Casimir bounds for Cr₅Mn₅ as a 10-site fragment of the honeycomb lattice

Sites 1, 2, 3, 6, 8 are Cr³⁺ (s = 3/2); sites 4, 5, 7, 9, 10 are Mn²⁺ (s = 5/2). H = Σ J Sᵢ·Sⱼ over 9 bonds (model values, cm⁻¹):
J = 16 on 1–3, 2–3, 3–6
J = 12 on 2–5, 5–8, 8–9
J = 3 on 4–5, 4–7, 9–10
Bound E₀, the lowest of its 7,962,624 energies, by splitting H into solvable pieces.

Bounds are rounded outwards (lower ones down, upper ones up). Gaps, the slack and its shares come from the printed numbers.

If H is a sum of pieces, E₀ is at least the sum of their lowest eigenvalues. S(A) sums the spins on the sites A, so S(A)² = Σ s(s+1) + 2Σ Sᵢ·Sⱼ. Two such spins of sizes a and b, coupled to c (written a ⊗ b → c), have S(A)·S(B) = [c(c+1) − a(a+1) − b(b+1)]/2. Images are under (1 6).

Minimizing each bond, E₀ ≥ −3×16×(3/2)×(3/2 + 1) − 3×12×(3/2)×(5/2 + 1) − 3×3×(5/2)×(5/2 + 1) = −447.75. That would need S₃·S(1,2,6) = −3×3.75 = −11.25, below its minimum −8.25.

A star is a site with some of its neighbours. A linear program shares the couplings among stars:
  16 S₃·S(1,2,6) ≥ −16×(3/2)×(9/2 + 1) = −132
  3 S₄·S(5,7) ≥ −3×(5/2)×(5 + 1) = −45
  3 S₅·S(2,8) ≥ −3×(5/2)×(3 + 1) = −30
  9 S₈·S(5,9) ≥ −9×(3/2)×(5 + 1) = −81
  3 S₉·S(8,10) ≥ −3×(5/2)×(4 + 1) = −37.5
  9 S₂·S₅ ≥ −9×(3/2)×(5/2 + 1) = −47.25
Pairs in several pieces get their full J: 9 + 3 = 12 on 2–5, 5–8, 8–9. So E₀ ≥ −132 − 45 − 30 − 81 − 37.5 − 47.25 = −372.75.

Any state's mean energy bounds E₀ from above. A collinear state with 3, 5, 7, 9 down satisfies every bond and gives −3×45 − 3×36 − 3×18.75 = −299.25. In a coupled state Sᵢ acts as gᵢS(A) (projection theorem), with g = 1 at first. Joining A to B adds the energy K times the product S(A)·S(B), where K = Σ J gᵢgⱼ over the bonds between them:
  Align S(1,2,6) to 9/2: g = 1/3.
  Align S(4,10) to 5: g = 1/2.
  Align S(5,9) to 5: g = 1/2.
  S(1,2,6) with S₃, 9/2 ⊗ 3/2 → 3: product (12 − 24.75 − 3.75)/2 = −8.25, K = 3×16×(1/3) = 16, energy −132; g scales by (24.75 − 8.25)/12 = 11/8 and −3/8.
  S(1,2,3,6) with S(4,10), 3 ⊗ 5 → 8: product (72 − 12 − 30)/2 = 15, K = 0, energy 0; g scales by (12 + 15)/72 = 3/8 and 5/8.
  S(1,2,3,4,6,10) with S₇, 8 ⊗ 5/2 → 11/2: product (35.75 − 72 − 8.75)/2 = −22.5, K = 3×(5/16) = 0.9375, energy −675/32; g scales by (72 − 22.5)/35.75 = 18/13 and −5/13.
  S(5,9) with S₈, 5 ⊗ 3/2 → 7/2: product (15.75 − 30 − 3.75)/2 = −9, K = 2×12×(1/2) = 12, energy −108; g scales by (30 − 9)/15.75 = 4/3 and −1/3.
  S(1,2,3,4,6,7,10) with S(5,8,9), 11/2 ⊗ 7/2 → 2: product (6 − 35.75 − 15.75)/2 = −22.75, K = 12×(99/416)×(2/3) + 2×3×(45/104)×(2/3) = 189/52, energy −82.6875.
So E₀ ≤ −132 − 675/32 − 108 − 82.6875 = −11001/32, with S = 2.

method | certified E₀ | relative gap to −354.98
9 bonds | ≥ −447.75 | 26%
+ 12 stars | ≥ −372.75 | 5.0%
+ mixtures of S(A)², S(B)², S(A)·S(B) (2 s) | ≥ −372.75 | 5.0%
SDP, ⟨O†O⟩ ≥ 0 for O linear in the spins (37 moments, <0.1 s) | ≥ −464.97 | 31%
SDP, O quadratic (776 moments, 0.4 s) | ≥ −356.04 | 0.30%
collinear | ≤ −299.25 | 16%
coupled | ≤ −343.78 | 3.2%
matrix-product state (80 multiplets kept, S = 2, 1 s) | ≤ −354.98 | 0

Uncertified ⟨Sᵢ·Sⱼ⟩, averaged over images, in the matrix-product state (coupled state in brackets): −2.83 (−2.75) on 1–3, −2.46 (−2.75) on 2–3, −4.58 (−3.61) on 2–5, −6.15 (−6.56) on 4–5, −7.96 (−7.03) on 4–7, −4.26 (−4.50) on 5–8, −4.52 (−4.50) on 8–9, −7.46 (−6.56) on 9–10. The last split's slack, −354.98 + 372.75 = 17.77, divides among its pieces by how far their means in that state (from unrounded correlations) exceed their minima:
piece | mean | minimum | share with images
9 S₂·S₅ | −41.24 | −47.25 | 34%
3 S₅·S(2,8) | −26.54 | −30 | 19%
3 S₄·S(5,7) | −42.36 | −45 | 15%
16 S₃·S(1,2,6) | −129.9 | −132 | 12%
9 S₈·S(5,9) | −79.0 | −81 | 11%
3 S₉·S(8,10) | −35.9 | −37.5 | 9%